Grand potential of free fermions on the triangle-centred kagome lattice with two types of bond at T = 1/2

The infinite triangle-centred kagome lattice has sites A to E in each cell (r₁,r₂). With a bare letter meaning cell 0, the bonds of type 1 are the translates of A–B, A–C(−1,0), A–E(0,−1), B–C, B–C(−1,0), B–E, B–E(0,−1), C–E and C–E(1,−1); those of type 2 are the translates of B–D, C–D and D–E. Spinless fermions hop with the one-particle matrix h, whose elements are −3 on type 1 and −1 on type 2, at zero chemical potential. With Boltzmann's constant 1, bound W = −T ln 2 − Ω, where Ω is the grand potential per site.

Bounds are rounded outwards (lower ones down, upper ones up), and the gaps between them come from the printed numbers. The factor by which the site weights grow is rounded up to a multiple of 1/2.

Over h's eigenvalues ε, Ω = ⟨ε⟩/2 − T⟨ln 2cosh(ε/2T)⟩. So W is the mean of g(x) = (1/2) ln cosh(√x) over the spectrum of x = h². As a sum of T ln(1 + x/ν²) over Matsubara frequencies ν, g has derivatives of alternating sign. The absolute entries of h map the site weights (2, 3, 3, 1, 3) to (27, 43, 43, 9, 43), at most 29/2 times as much, so x ≤ 841/4.

Summing the squares in a row of hᵏ gives the diagonal of h²ᵏ.
At A, h²: 3×3² = 27; h⁴: 27² + 3×18² + 6×9² + 3×3² = 2214; h⁶: 3×246² + 162² + 6×84² + 3×36² + 18×27² = 267138.
At B, C and E, h²: 5×3² + 1² = 46; h⁴: 46² + 3×18² + 2×10² + 10×9² + 6² + 2×3² = 4152.
At D, h²: 3×1² = 3; h⁴: 3×6² + 10×3² = 198; h⁶: 3×66² + 9×36² + 18² + 12×9² + 6×3² = 26082.

For k = 0, 1, …, the moments mₖ = ⟨xᵏ⟩ begin 1, 168/5, 14868/5, 1857708/5, 271239516/5, 42838430148/5. The means of (841/4 − x)xᵏ begin 3533/20, 20454/5, 1268289/5, 119343591/5, 14189678091/5, 384198033681.

A Gauss, Radau or Lobatto rule replaces the spectrum by a few weighted nodes with the same moments up to order K, fixing none, one or both ends of x's range as nodes. The others are the roots of a polynomial that is orthogonal under the weight which vanishes at those ends. The rule integrates a Hermite interpolant of g, whose remainder has one sign, so rules with a node at 0 give lower bounds and the others upper bounds.
K = 1: Lobatto gives 0.8402 g(0) + (672/4205) g(841/4), so W ≥ 1.103.
   Gauss gives g(168/5), so W ≤ 2.552.
K = 2: Radau gives (183/295) g(0) + (112/295) g(177/2), so W ≥ 1.654.
   Radau gives 0.94419 g(23.158) + 0.055814 g(841/4) ≈ 1.945 + 0.385, so W ≤ 2.330.
K = 3: Lobatto gives 0.5264 g(0) + 0.4450 g(62.01) + 0.02856 g(841/4) ≈ 0 + 1.598 + 0.197, so W ≥ 1.795.
   Gauss, from the roots of 427x² − 62877x + 842940, gives 0.8409 g(14.92) + 0.1591 g(132.3) ≈ 1.333 + 0.860, so W ≤ 2.193.
K = 4: Radau, from the roots of 23415x² − 4616213x + 149616798, gives 0.4287 g(0) + 0.4826 g(40.89) + 0.088739 g(156.25) ≈ 0 + 1.3757 + 0.5239, so W ≥ 1.899.
   Radau, from the roots of x² − 113.227x + 1186.15, gives 0.77600 g(11.681) + 0.20754 g(101.55) + 0.01646 g(841/4) ≈ 1.0576 + 0.9738 + 0.1136, so W ≤ 2.145.

Gaps are relative to the last row's midpoint, W ≈ 2.01, and some odd K are skipped.
K | W ≥ | W ≤ | gap/W
5 | 1.933 | 2.098 | 8.2%
6 | 1.960 | 2.075 | 5.7%
7 | 1.971 | 2.050 | 3.9%
8 | 1.982 | 2.039 | 2.8%
10 | 1.995 | 2.026 | 1.5%
12 | 2.002 | 2.020 | 0.90%
14 | 2.0061 | 2.0154 | 0.46%
16 | 2.0089 | 2.0140 | 0.25%
18 | 2.0105 | 2.0134 | 0.14%
20 | 2.0110 | 2.0127 | 0.085%
These rules and 20 exact moments took 0.3 s. The high-temperature series begins 42/5 − 1239/10 + 103206/25 − 128085327/700 ≈ −178966, with growing terms. Over a range of T, K = 8 gives:
T | W ≥ | W ≤
2 | 1.35275 | 1.35314
1 | 1.746 | 1.758
1/2 | 1.982 | 2.039
1/4 | 2.102 | 2.207
1/8 | 2.162 | 2.293

Now reverse the hopping's sign on the A–E(0,−1) bonds.
At A, h²: 3×3² = 27; h⁴: 27² + 18² + 6×9² + 3×3² = 1566; h⁶: 2×192² + 138² + 54² + 4×30² + 18×27² + 2×24² + 2×18² = 114210.
At B, C and E, h²: 5×3² + 1² = 46; h⁴: 46² + 18² + 2×10² + 10×9² + 6² + 2×3² = 3504.
At D, h²: 3×1² = 3; h⁴: 3×6² + 10×3² = 198; h⁶: 3×66² + 2×36² + 7×18² + 12×9² + 6×3² = 18954.
The moments become 1, 168/5, 12276/5, 223020, 116004636/5, 13335048468/5, …, first differing at m₂. With the same K for both models, it takes K = 9 to prove that this lowers Ω, by W ≥ 2.033 against the old bound, W ≤ 2.029.